Frustrating spins 1 on a square pyramid

All 5 sites have spin s = 1. H = Σ J Sᵢ·Sⱼ over 8 bonds:
J = 1 on 1–4, 1–5, 2–5, 3–4, 3–5
J = x on 1–2, 2–3, 4–5
As x rises from 0, bound the first point x* at which the ground state's total spin changes.

Bounds are rounded outwards (lower ones down, upper ones up), and the intercepts and slopes of the states' lines are rounded up. Percentages come from the printed bounds.

Write H = A + xB. For x ≤ 0, Lieb–Mattis applies to the sublattices {1,2,3} and {4,5}, of spins 3×1 = 3 and 2×1 = 2, so S = 1. Let E be the lowest energy with S = 1, and F that of the other 5 sectors. Certified diagonalization (<0.1 s) gives, at x = 0:
S | multiplets | energy ≥ | slope ⟨B⟩ ≤
0 | 6 | −5.733 | −0.267
1 | 15 | −6.871 | 2.716
2 | 15 | −5.379 | 2.575
3 | 10 | −2.940 | 2.601
4 | 4 | 0.518 | 2.773
The one sector left out has energy ≥ 4.999.

Split B into solvable pieces, with S(…) summing spins:
  S₂·S(1,3) ≥ −1×(2 + 1) = −3
  S₄·S₅ ≥ −1×(1 + 1) = −2
So B ≥ −3 − 2 = −5. By Weyl, F ≥ −5.733 − 5x while E's state at x = 0 gives E ≤ −6.87 + 2.716x, so x* ≥ 1.137/7.716 ≥ 0.147.

E and F are concave, so they lie above their chords and below their states' lines ⟨A⟩ + x⟨B⟩. The spin holds while one of E's lines is under F's chords, and has changed once one of F's lines is under E's chords. A coarse scan first finds the spin changed at x = 0.5, so start there.
x = 0.5: E ≥ −5.756 with line −6.352 + 1.195x, and F ≥ −6.001 (S = 0) with line −5.499 − 0.999x.
  −6.352 + 1.195x minus F's chord is −0.619 at 0 and 0.2465 at 0.5, so x* ≥ 0.5×0.619/0.8655 ≥ 0.357.
  −5.499 − 0.999x minus E's chord is 1.372 at 0 and −0.2425 at 0.5, so x* ≤ 0.5×1.372/1.6145 ≤ 0.425.
x = 0.4: E ≥ −5.909 with line −6.639 + 1.828x, and F ≥ −5.914 (S = 0) with line −5.616 − 0.742x.
  −6.639 + 1.828x minus F's chord is −0.906 at 0 and 0.0062 at 0.4, so x* ≥ 0.4×0.906/0.9122 ≥ 0.3972.
  −5.616 − 0.742x minus E's chord is 1.255 at 0 and −0.0038 at 0.4, so x* ≤ 0.4×1.255/1.2588 ≤ 0.3988.
x = 0.398: E ≥ −5.912 with line −6.6432 + 1.8375x, and F ≥ −5.9121 (S = 0) with line −5.6181 − 0.7384x.
  −6.6432 + 1.8375x minus F's chord is −0.9102 at 0 and 0.000225 at 0.398, so x* ≥ 0.398×0.9102/0.910425 ≥ 0.3979.
  −5.6181 − 0.7384x minus E's chord is 0.0000168 at 0.398 and −0.00446 at 0.4, so x* ≤ 0.398 + 0.002×0.0000168/0.0044768 ≤ 0.3981.

So 0.3979 ≤ x* ≤ 0.3981. The width is 0.050% of the lower end, and Weyl's bound reached 37% of that end. To first order in x, S = 0 would cross at (−5.733 + 6.871)/(2.716 + 0.267) ≈ 0.381. Classical spins start to cant near 0.310. Further diagonalization finds a ground state with S = 0 at x = 0.399, 0.5, 1, 1.5 and 2; S = 1 at x = 3, 5 and 10.